A lower bound from an effective Hamiltonian: one C–F σ bond and one C–H σ bond of the molecule O=CC(O)F with its C3–F bond stretched to 1.90 Å

The molecule C₂H₃FO₂ (SMILES O=CC(O)F, with its heavy atoms numbered from the left), with its C3–F bond stretched from 1.39 to 1.90 Å. Bond lengths in Å: C3–H7 1.10. We keep 4 electrons in 4 localized RHF/6-31G orbitals, and freeze the other 36. Filled in the mean field: 1 = σ(C3–H7), 2 = σ(C3–F). Empty: 3 = σ*(C3–F), 4 = σ*(C3–H7).
H = Σ h_pq E_pq + ½ Σ (pq|rs) (E_pq E_rs − δ_qr E_ps), where E_pq = a†_p↑ a_q↑ + a†_p↓ a_q↓. It is defined by these rounded integrals, in millihartree, with h_pq = h_qp and (pq|rs) = (qp|rs) = (rs|pq). Any others are small, and are set to zero.
h11 = −2125, h22 = −1966, h33 = −1576, h44 = −1198, h12 = −63, h13 = −55, h14 = −122, h23 = −32, h24 = −19, h34 = −68
(11|11) = 712, (11|22) = 313, (11|33) = 458, (11|44) = 646, (22|22) = 714, (22|33) = 502, (22|44) = 301, (33|33) = 559, (33|44) = 435, (44|44) = 642
(12|12) = 9, (13|13) = 36, (14|14) = 160, (23|23) = 153, (24|24) = 7, (34|34) = 25
(11|12) = −4, (11|13) = −4, (11|14) = 18, (11|23) = 97, (11|24) = 21, (11|34) = 3, (22|12) = 16, (22|13) = 32, (22|14) = 54, (22|23) = −146, (22|24) = −12, (22|34) = 22, (33|12) = 12, (33|13) = 15, (33|14) = 109, (33|23) = 35, (33|24) = −2, (33|34) = 4, (44|12) = −6, (44|13) = −5, (44|14) = −18, (44|23) = 91, (44|24) = 19, (44|34) = 1
(12|13) = 17, (12|14) = 11, (12|23) = 4, (12|24) = 5, (12|34) = 12, (13|14) = 7, (13|24) = 10, (13|34) = 26, (14|23) = 35, (14|24) = −8, (14|34) = −3, (23|24) = 11, (23|34) = −6, (24|34) = 10

The aim is a lower bound on the lowest singlet level from a small matrix. The search is for the few configurations that have to be treated exactly. The exact low levels and their states were computed first, by diagonalization. No proof relies on them, but they were used to pose the problem, and help to choose where to start, which bounds to try or keep and when to stop. A ket such as |u2d0⟩ is the normalized, spin-adapted configuration with those occupations n1, n2, …, where u and d are single electrons that raise and lower the running spin by ½ (Condon–Shortley phases, creators in orbital order). Numbers are shown rounded, so 0.00 need not be exactly zero, and bounds are rounded outwards. Any number whose inputs aren't all shown comes from unrounded values, and a list of the lowest or largest may stop within a tie.

Setting up
E₁ ≤ E₂ ≤ … are the levels of H on the 20 singlet configurations of 4 electrons.
Measure energies from ⟨2200|H|2200⟩ = 2h11 + 2h22 + (11|11) + (22|22) + 4(11|22) − 2(12|12) = −2·2125 − 2·1966 + 712 + 714 + 4·313 − 2·9 = −5522. The mean field of |2200⟩, F_pq = h_pq + Σ_r n_r [(pq|rr) − ½(pr|rq)], has F11 = −796, F22 = −635, F33 = 155, F44 = 529, F12 = −51 and F34 = −36, with the rest at most 1 in size.
The lowest diagonal energies:
  |2200⟩ at 0
  ⟨u2d0|H|u2d0⟩ = F33 − F11 − (11|33) + 2(13|13) = 155 + 796 − 458 + 2·36 = 565 (σ(C3–H7) → σ*(C3–F))
  ⟨2ud0|H|2ud0⟩ = F33 − F22 − (22|33) + 2(23|23) = 155 + 635 − 502 + 2·153 = 594 (σ(C3–F) → σ*(C3–F))
  |2u0d⟩ at 877, |ud20⟩ at 891

Round 1
Gershgorin's theorem, with positive weights w, comes from a square (w_g c_f ± w_f c_g)² in the amplitudes of each two coupled configurations. Outside a chosen model space, it puts H above the diagonal matrix G_f = H_ff − R_f/w_f, with R_f = Σ |H_fg| w_g over the others outside. If the model space has m configurations, then by min-max level m + 1 is at least the lowest row G_f.
Take |2200⟩ as the model space. To reach a target t, start at w = 1 and keep raising each weight to the first whole number above R_f/(H_ff − t).
Take the target t = 0.8 H_ff − 440, the best for the fold below of ten that were tried, each raised by bisection as far as limited weights allow. Six rows fall short, the worst needing 792/559 = 1.4 for |2ud0⟩, 831/670 = 1.2 for |2020⟩ and 905/674 = 1.3 for |udud⟩. The weights settle at 32 for |2ud0⟩; 30 for |2020⟩; 28 for |udud⟩; 27 for |u02d⟩; 26 for |uudd⟩; 19 for |2u0d⟩ and |20ud⟩; 7 to 18 for 12 more. For example:
  |2ud0⟩: 594 − (254.56·30 to |2020⟩ + 160·18 to |0ud2⟩ + 7258 to 14 others)/32 = 39
Solving numerically puts the best energy e for the fold below near −75. For comparison, first take e = 0.
Let i and j run over a model space, and on the span of the other configurations let H be at least a diagonal matrix with entries b_f > e. Completing the square in their amplitudes folds them into the effective Hamiltonian M_ij = H_ij − Σ_f H_if H_fj/(b_f − e) (Löwdin's partitioning). As H − e has no more negative eigenvalues than M − e, and M falls as e rises, level k is at least the lesser of e and M's k-th eigenvalue.
Fold into |2200⟩, with b_f = 0.8 H_ff − 440 and e = 0. The largest terms:
  |2020⟩: coupling 153; H_ff = 1151, b_f − e = 481
  |uudd⟩: coupling 43; H_ff = 1456, b_f − e = 725
  |udud⟩: coupling −45; H_ff = 1168, b_f − e = 494
  |0202⟩: coupling 160; H_ff = 1740, b_f − e = 952
Then:
  M11 = 0 − 153²/481 − 160²/952 − 45²/494 − … = −84.94
So E₁ ≥ −85.0. As e falls from 0, M rises at the rate Σ H_1f²/(b_f − e)² = 0.16 at first, so the two meet below −85/1.16 = −73, rounded up.
Fold into |2200⟩, with b_f = 0.8 H_ff − 440 and e = −75. The largest terms:
  |2020⟩: coupling 153; H_ff = 1151, b_f − e = 556
  |uudd⟩: coupling 43; H_ff = 1456, b_f − e = 800
  |udud⟩: coupling −45; H_ff = 1168, b_f − e = 569
  |0202⟩: coupling 160; H_ff = 1740, b_f − e = 1027
Then:
  M11 = 0 − 153²/556 − 160²/1027 − 45²/569 − … = −75.21
So E₁ ≥ −75.3.
A configuration with the coupling v to M's eigenvector costs the bound v²/(b_f − e), against a second-order estimate of v²/(H_ff − e). Moving it into the model space should save about the difference, but moving in a low configuration may instead raise every b_f.
Candidates:
  |2ud0⟩: H_ff = 594, v = −1.4, cost 0.018, estimate 0.003
  |2020⟩: H_ff = 1151, v = 153, cost 42, estimate 19
  |u2d0⟩: H_ff = 565, v = 1.4, cost 0.023, estimate 0.003
  |udud⟩: H_ff = 1168, v = −45, cost 3.6, estimate 1.6
  |0202⟩: H_ff = 1740, v = 160, cost 25, estimate 14
Moving in each pair, with a new scan of the targets for each, but keeping equal weights where they do nearly as well:
  |2ud0⟩ and |2020⟩, with equal weights: E₁ ≥ −51.1
  |2ud0⟩ and |u2d0⟩, with t = 530: E₁ ≥ −66.8
  |2ud0⟩ and |udud⟩, with t = 480: E₁ ≥ −59.0
  |2ud0⟩ and |0202⟩, with t = 0.5 H_ff + 70: E₁ ≥ −61.3
  |2020⟩ and |u2d0⟩, with t = 370: E₁ ≥ −51.0
  |2020⟩ and |udud⟩, with t = 360: E₁ ≥ −48.9
  |2020⟩ and |0202⟩, with t = 0.5 H_ff + 30: E₁ ≥ −45.7
  |u2d0⟩ and |udud⟩, with t = 0.8 H_ff − 350: E₁ ≥ −64.9
  |u2d0⟩ and |0202⟩, with t = 0.6 H_ff − 160: E₁ ≥ −61.4
  |udud⟩ and |0202⟩, with t = 0.7 H_ff − 220: E₁ ≥ −55.6

Round 2
Take |2200⟩, |2020⟩ and |0202⟩ as the model space.
Take the target t = 0.5 H_ff + 30. Five rows fall short, the worst needing 388/252.5 = 1.5 for |u2d0⟩, 538/267 = 2.0 for |2ud0⟩ and 883/554 = 1.6 for |udud⟩. The weights settle at 22 for |2ud0⟩; 18 for |udud⟩; 17 for |u2d0⟩; 15 for |2u0d⟩; 13 for |ud20⟩ and |uudd⟩; 4 to 11 for 11 more. For example:
  |2ud0⟩: 594 − (160·7 to |0ud2⟩ + 53·18 to |udud⟩ + 3679 to 13 others)/22 = 332.5
Fold into |2200⟩, |2020⟩ and |0202⟩, with b_f = 0.5 H_ff + 30 and e = −45.7. The largest terms:
  |2ud0⟩: couplings −1.4, 255, 0; H_ff = 594, b_f − e = 373
  |20ud⟩: couplings 16, −92, 0; H_ff = 1682, b_f − e = 917
  |uudd⟩: couplings 43, 61, 61; H_ff = 1456, b_f − e = 804
  |u02d⟩: couplings 0, 124, 0; H_ff = 2137, b_f − e = 1144
  |0022⟩: couplings 0, 160, 153; H_ff = 2865, b_f − e = 1508
Then:
  M11 = 0 − 45²/660 − 43²/804 − 36²/782 − … = −7.6
  M22 = 1151 − 255²/373 − 160²/1508 − 124²/1144 − … = 924.5
  M33 = 1740 − 153²/1508 − 72²/939 − 52²/575 − … = 1705.0
  M23 = 0 − 160·153/1508 − 61·61/804 − 9·25/782 + … = −21.9
  M13 = 160 − 43·61/804 − 36·25/782 + 11·72/939 + … = 156.1
M's lower triangle:
  |2200⟩: −7.63
  |2020⟩: 151.0, 924.5
  |0202⟩: 156.1, −21.9, 1705.0
Its eigenvalues are −45.7, 948.3 and 1719.2. So E₁ ≥ −45.7.
The eigenvector for E₁ is (0.98, −0.16, −0.09). Candidates:
  |2ud0⟩: H_ff = 594, v = −41, cost 4.5, estimate 2.6
  |u2d0⟩: H_ff = 565, v = 2.6, cost 0.020, estimate 0.011
  |udud⟩: H_ff = 1168, v = −41.6, cost 2.6, estimate 1.4
  |0220⟩: H_ff = 1413, v = 31.8, cost 1.3, estimate 0.69
Moving in each pair, with a new scan of the targets for each, but keeping equal weights where they do nearly as well:
  |2ud0⟩ and |u2d0⟩, with t = 0.7 H_ff − 140: E₁ ≥ −43.52
  |2ud0⟩ and |udud⟩, with equal weights: E₁ ≥ −41.23
  |2ud0⟩ and |0220⟩, with t = 0.7 H_ff − 150: E₁ ≥ −43.38
  |u2d0⟩ and |udud⟩, with t = 430: E₁ ≥ −42.24
  |u2d0⟩ and |0220⟩, with t = 450: E₁ ≥ −43.86
  |udud⟩ and |0220⟩, with t = 390: E₁ ≥ −42.42

Round 3
Take |2200⟩, |2020⟩, |0202⟩, |2ud0⟩ and |udud⟩ as the model space. Equal weights give:
  |u2d0⟩: 565 − (116 to |02ud⟩ + 80 to |ud20⟩ + 28.3 to |0220⟩ + 96.3 to 9 others) = 244
  |2u0d⟩: 877 − (246 to |20ud⟩ + 78 to |ud02⟩ + 43.8 to |2002⟩ + 185.5 to 8 others) = 324
The other 13 rows are at least 523. So E₆ ≥ 244.
Fold into |2200⟩, |2020⟩, |0202⟩, |2ud0⟩ and |udud⟩, with b_f = G_f and e = −41.23. The largest terms:
  |20ud⟩: couplings 16, −92, 0, 4, −81; H_ff = 1682, b_f − e = 1182
  |ud20⟩: couplings 0, −61, 0, 20, −68; H_ff = 891, b_f − e = 564
  |uudd⟩: couplings 43, 61, 61, 40, −234; H_ff = 1456, b_f − e = 1081
  |u02d⟩: couplings 0, 124, 0, 60, −133; H_ff = 2137, b_f − e = 1431
  |0ud2⟩: couplings 0, 0, −8.5, 160, 17; H_ff = 2321, b_f − e = 1762
  |0022⟩: couplings 0, 160, 153, 0, −45; H_ff = 2865, b_f − e = 2393
Then:
  M11 = 0 − 43²/1081 − 36²/1226 − 16²/1182 − … = −3.22
  M22 = 1151 − 124²/1431 − 160²/2393 − 92²/1182 − … = 1111.51
  M33 = 1740 − 153²/2393 − 72²/1199 − 52²/680 − … = 1715.07
  M44 = 594 − 160²/1762 − 39²/286 − 58²/680 − … = 560.15
  M25 = −11 + 61·234/1081 + 124·133/1431 − 61·68/564 + … = 4.14
M's lower triangle:
  |2200⟩: −3.22
  |2020⟩: 151.46, 1111.51
  |0202⟩: 157.81, −14.48, 1715.067
  |2ud0⟩: −2.43, 249.55, 2.18, 560.15
  |udud⟩: −34.02, 4.14, 0.76, −39.29, 1077.505
Its eigenvalues are −41.22, 468.39, 1079.33, 1225.06 and 1729.45. So E₁ ≥ −41.23.

A trial state for E₁
Let ψ be the normalized lowest state in a trial space of selected configurations, with the mean μ (an upper bound), the residual r = (H − μ)ψ and the variance σ² = |r|². Select |2200⟩, |2020⟩, |0202⟩, |2ud0⟩ and |udud⟩. Then μ = −37.8 and σ² = 4510. Here ψ = 0.98|2200⟩ − 0.14|2020⟩ − 0.09|0202⟩ + 0.06|2ud0⟩ + 0.04|udud⟩.
The largest |r| are 37 on |0022⟩, 31 on |0220⟩ and 25 on |20ud⟩. Totals above each cut:
  above 30: two configurations, gain 1.1, share 52%
  above 20: four configurations, gain 1.9, share 78%
  above 10: eight configurations, gain 2.3, share 96%
  above 5: 11 configurations, gain 2.5, share 99.3%
Here the gains are second-order estimates, and the shares are parts of |r|². Add all above 10, which takes the trial space from five to 13 configurations. Then μ = −40.3 and σ² = 228.

Result
So E₁ lies in [−41.23, −40.3], a window of 0.93. Diagonalization gives E₁ = −40.509 and E₂ = 451 (computed).

A second case: one C–H σ bond and one C–O π bond of the molecule O=CC(O)F

The molecule C₂H₃FO₂ (SMILES O=CC(O)F, with its heavy atoms numbered from the left). Bond lengths in Å: O1–C2 1.19; C2–H6 1.11. We keep 4 electrons in 4 localized RHF/6-31G* orbitals, and freeze the other 36. Filled in the mean field: 1 = σ(C2–H6), 2 = π(O1–C2). Empty: 3 = π*(O1–C2), 4 = σ*(C2–H6).
Now H has these integrals:
h11 = −2163, h22 = −1849, h33 = −1561, h44 = −1265, h12 = −1, h14 = −158, h23 = 82, h24 = −1, h34 = 1
(11|11) = 706, (11|22) = 358, (11|33) = 444, (11|44) = 639, (22|22) = 587, (22|33) = 535, (22|44) = 371, (33|33) = 567, (33|44) = 447, (44|44) = 631
(12|12) = 12, (13|13) = 33, (14|14) = 155, (23|23) = 158, (24|24) = 9, (34|34) = 23
(11|14) = 16, (11|23) = −96, (22|14) = 75, (22|23) = 90, (33|12) = 1, (33|13) = −1, (33|14) = 105, (33|23) = −2, (44|14) = 4, (44|23) = −82
(12|13) = −19, (12|24) = 8, (12|34) = −14, (13|24) = −14, (13|34) = 24, (14|23) = −33, (24|34) = −12

The aim is a lower bound on the lowest singlet level from a small matrix. The search is for the few configurations that have to be treated exactly. Again the exact levels and states were used to pose the problem, and help to choose where to start, which bounds to try or keep and when to stop.

Setting up
E₁ ≤ E₂ ≤ … are the levels of H on the 20 singlet configurations of 4 electrons.
Measure energies from ⟨2200|H|2200⟩ = 2h11 + 2h22 + (11|11) + (22|22) + 4(11|22) − 2(12|12) = −2·2163 − 2·1849 + 706 + 587 + 4·358 − 2·12 = −5323. The mean field of |2200⟩ has F11 = −753, F22 = −558, F33 = 206 and F44 = 591, with the rest at most 1 in size.
The lowest diagonal energies:
  |2200⟩ at 0
  ⟨2ud0|H|2ud0⟩ = F33 − F22 − (22|33) + 2(23|23) = 206 + 558 − 535 + 2·158 = 545 (π → π*)
  ⟨u2d0|H|u2d0⟩ = F33 − F11 − (11|33) + 2(13|13) = 206 + 753 − 444 + 2·33 = 581 (σ → π*)
  |2u0d⟩ at 796, |2020⟩ at 858, |ud20⟩ at 893

Round 1
Take |2200⟩ as the model space.
Take the target t = 330, the best for the fold below of ten that were tried, each raised by bisection as far as limited weights allow. Two rows fall short, needing 487/215 = 2.3 for |2ud0⟩ and 277/251 = 1.1 for |u2d0⟩. The weights settle at 3 for |2ud0⟩; 2 for |u2d0⟩ and |2020⟩; 1 elsewhere. For example:
  |2ud0⟩: 545 − (131.5·2 to |2020⟩ + 155 to |0ud2⟩ + 201 to 9 others)/3 = 339
Solving numerically puts the best energy e for the fold below near −65. For comparison, first take e = 0.
Fold into |2200⟩, with b_f = G_f and e = 0. The largest terms:
  |2020⟩: coupling 158; H_ff = 858, b_f − e = 502
  |uudd⟩: coupling −33; H_ff = 1421.5, b_f − e = 751
  |udud⟩: coupling 47; H_ff = 1136.5, b_f − e = 619
  |0202⟩: coupling 155; H_ff = 1779, b_f − e = 1476
Then:
  M11 = 0 − 158²/502 − 155²/1476 − 47²/619 − … = −71.95
So E₁ ≥ −72.0. As e falls from 0, M rises at the rate Σ H_1f²/(b_f − e)² = 0.12 at first, so the two meet below −72/1.12 = −64.
Fold into |2200⟩, with b_f = G_f and e = −65. The largest terms:
  |2020⟩: coupling 158; H_ff = 858, b_f − e = 567
  |uudd⟩: coupling −33; H_ff = 1421.5, b_f − e = 816
  |udud⟩: coupling 47; H_ff = 1136.5, b_f − e = 684
  |0202⟩: coupling 155; H_ff = 1779, b_f − e = 1541
Then:
  M11 = 0 − 158²/567 − 155²/1541 − 47²/684 − … = −65.1
So E₁ ≥ −65.1.
Candidates:
  |2ud0⟩: H_ff = 545, v = −1.4, cost 0.005, estimate 0.003
  |2020⟩: H_ff = 858, v = 158, cost 44, estimate 27
  |udud⟩: H_ff = 1136.5, v = 47, cost 3.2, estimate 1.8
  |0202⟩: H_ff = 1779, v = 155, cost 16, estimate 13
Moving in each pair, with a new scan of the targets for each, but keeping equal weights where they do nearly as well:
  |2ud0⟩ and |2020⟩, with equal weights: E₁ ≥ −48.65
  |2ud0⟩ and |udud⟩, with equal weights: E₁ ≥ −61.77
  |2ud0⟩ and |0202⟩, with t = 0.6 H_ff + 100: E₁ ≥ −56.52
  |2020⟩ and |udud⟩, with t = 430: E₁ ≥ −47.62
  |2020⟩ and |0202⟩, with t = 0.7 H_ff: E₁ ≥ −46.50
  |udud⟩ and |0202⟩, with t = 0.6 H_ff + 50: E₁ ≥ −56.60

Round 2
Take |2200⟩, |2020⟩ and |0202⟩ as the model space.
Take the target t = 0.7 H_ff. Seven rows fall short, the worst needing 356/163.5 = 2.2 for |2ud0⟩, 277/174 = 1.6 for |u2d0⟩ and 362/239 = 1.5 for |2u0d⟩. The weights settle at 29 for |2ud0⟩; 21 for |udud⟩; 18 for |uudd⟩; 17 for |u20d⟩; 15 for |u02d⟩; 11 for |u2d0⟩ and |0ud2⟩; 3 to 9 for 10 more. For example:
  |2ud0⟩: 545 − (155·11 to |0ud2⟩ + 52·17 to |u20d⟩ + 2025 to 8 others)/29 = 386
Fold into |2200⟩, |2020⟩ and |0202⟩, with b_f = 0.7 H_ff and e = −46.5. The largest terms:
  |2ud0⟩: couplings −1.4, −132, 0; H_ff = 545, b_f − e = 428
  |uudd⟩: couplings −33, −57, −57; H_ff = 1421.5, b_f − e = 1042
  |udud⟩: couplings 47, 5, 5; H_ff = 1136.5, b_f − e = 842
  |u02d⟩: couplings 0, 62, 0; H_ff = 1860, b_f − e = 1348.5
  |0022⟩: couplings 0, 155, 158; H_ff = 2611, b_f − e = 1874
Then:
  M11 = 0 − 47²/842 − 33²/1042 − 33²/1083 − … = −4.73
  M22 = 858 − 132²/428 − 155²/1874 − 57²/1042 − … = 798.23
  M33 = 1779 − 158²/1874 − 57²/1042 − 23²/1083 − … = 1761.06
  M23 = 0 − 155·158/1874 − 57·57/1042 − 12·23/1083 + … = −16.67
  M12 = 158 − 33·57/1042 − 1.4·132/428 − 33·12/1083 + … = 154.98
M's lower triangle:
  |2200⟩: −4.73
  |2020⟩: 154.98, 798.23
  |0202⟩: 152.14, −16.67, 1761.064
Its eigenvalues are −46.49, 826.97 and 1774.09. So E₁ ≥ −46.5.
The eigenvector for E₁ is (0.98, −0.18, −0.08). Candidates:
  |2ud0⟩: H_ff = 545, v = 22.47, cost 1.2, estimate 0.85
  |u20d⟩: H_ff = 1015, v = 1.4, cost 0.003, estimate 0.002
  |udud⟩: H_ff = 1136.5, v = 45, cost 2.4, estimate 1.7
  |0022⟩: H_ff = 2611, v = −41.4, cost 0.92, estimate 0.645
Moving in each pair, with a new scan of the targets for each, but keeping equal weights where they do nearly as well:
  |2ud0⟩ and |u20d⟩, with equal weights: E₁ ≥ −46.09
  |2ud0⟩ and |udud⟩, with equal weights: E₁ ≥ −45.08
  |2ud0⟩ and |0022⟩, with equal weights: E₁ ≥ −46.03
  |u20d⟩ and |udud⟩, with t = 500: E₁ ≥ −45.28
  |u20d⟩ and |0022⟩, with t = 0.7 H_ff + 10: E₁ ≥ −46.29
  |udud⟩ and |0022⟩, with t = 430: E₁ ≥ −45.29

Round 3
Take |2200⟩, |2020⟩, |0202⟩, |2ud0⟩ and |udud⟩ as the model space. Equal weights give:
  |u2d0⟩: 581 − (113 to |02ud⟩ + 112 to |ud20⟩ + 14 to |2u0d⟩ + 38 to 7 others) = 304
  |2u0d⟩: 796 − (185 to |20ud⟩ + 79 to |ud02⟩ + 33 to |0u2d⟩ + 64 to 6 others) = 435
The other 13 rows are at least 589. So E₆ ≥ 304.
Fold into |2200⟩, |2020⟩, |0202⟩, |2ud0⟩ and |udud⟩, with b_f = G_f and e = −45.08. The largest terms:
  |u20d⟩: couplings 0, 0, −17, −52, −14; H_ff = 1015, b_f − e = 794
  |uudd⟩: couplings −33, −57, −57, 17, −235; H_ff = 1421.5, b_f − e = 1255
  |u02d⟩: couplings 0, 62, 0, −52, 66; H_ff = 1860, b_f − e = 1504
  |0220⟩: couplings 33, 12, 23, 27, −14; H_ff = 1481, b_f − e = 1425
  |0ud2⟩: couplings 0, 0, 28, 155, 9.9; H_ff = 2311, b_f − e = 2082
  |0022⟩: couplings 0, 155, 158, 0, 47; H_ff = 2611, b_f − e = 2431
Then:
  M11 = 0 − 33²/1255 − 33²/1425 − 9²/1961 − … = −1.67
  M22 = 858 − 155²/2431 − 57²/1255 − 62²/1504 − … = 842.57
  M33 = 1779 − 158²/2431 − 57²/1255 − 28²/2082 − … = 1764.94
  M44 = 545 − 155²/2082 − 52²/794 − 52²/1504 − … = 527.37
  M25 = 5 − 57·235/1255 − 155·47/2431 − 62·66/1504 + … = −11.12
M's lower triangle:
  |2200⟩: −1.672
  |2020⟩: 156.12, 842.565
  |0202⟩: 152.91, −13.01, 1764.94
  |2ud0⟩: −1.51, −128.618, −2.77, 527.37
  |udud⟩: 41.24, −11.12, −8.86, −28.57, 1088.296
Its eigenvalues are −45.08, 485.13, 912.02, 1091.30 and 1778.12. So E₁ ≥ −45.08.

A trial state for E₁
Select |2200⟩, |2020⟩, |0202⟩, |2ud0⟩ and |udud⟩. Then μ = −43.56 and σ² = 2900. Here ψ = 0.98|2200⟩ − 0.18|2020⟩ − 0.08|0202⟩ − 0.04|2ud0⟩ − 0.04|udud⟩.
The largest |r| are 42 on |0022⟩, 28 on |0220⟩ and 12 on |u02d⟩. Add all above 20, which takes the trial space from five to seven configurations. Then μ = −44.76 and σ² = 375.

Result
So E₁ lies in [−45.08, −44.7], a window of 0.38. Diagonalization gives E₁ = −44.9779 and E₂ = 482 (computed).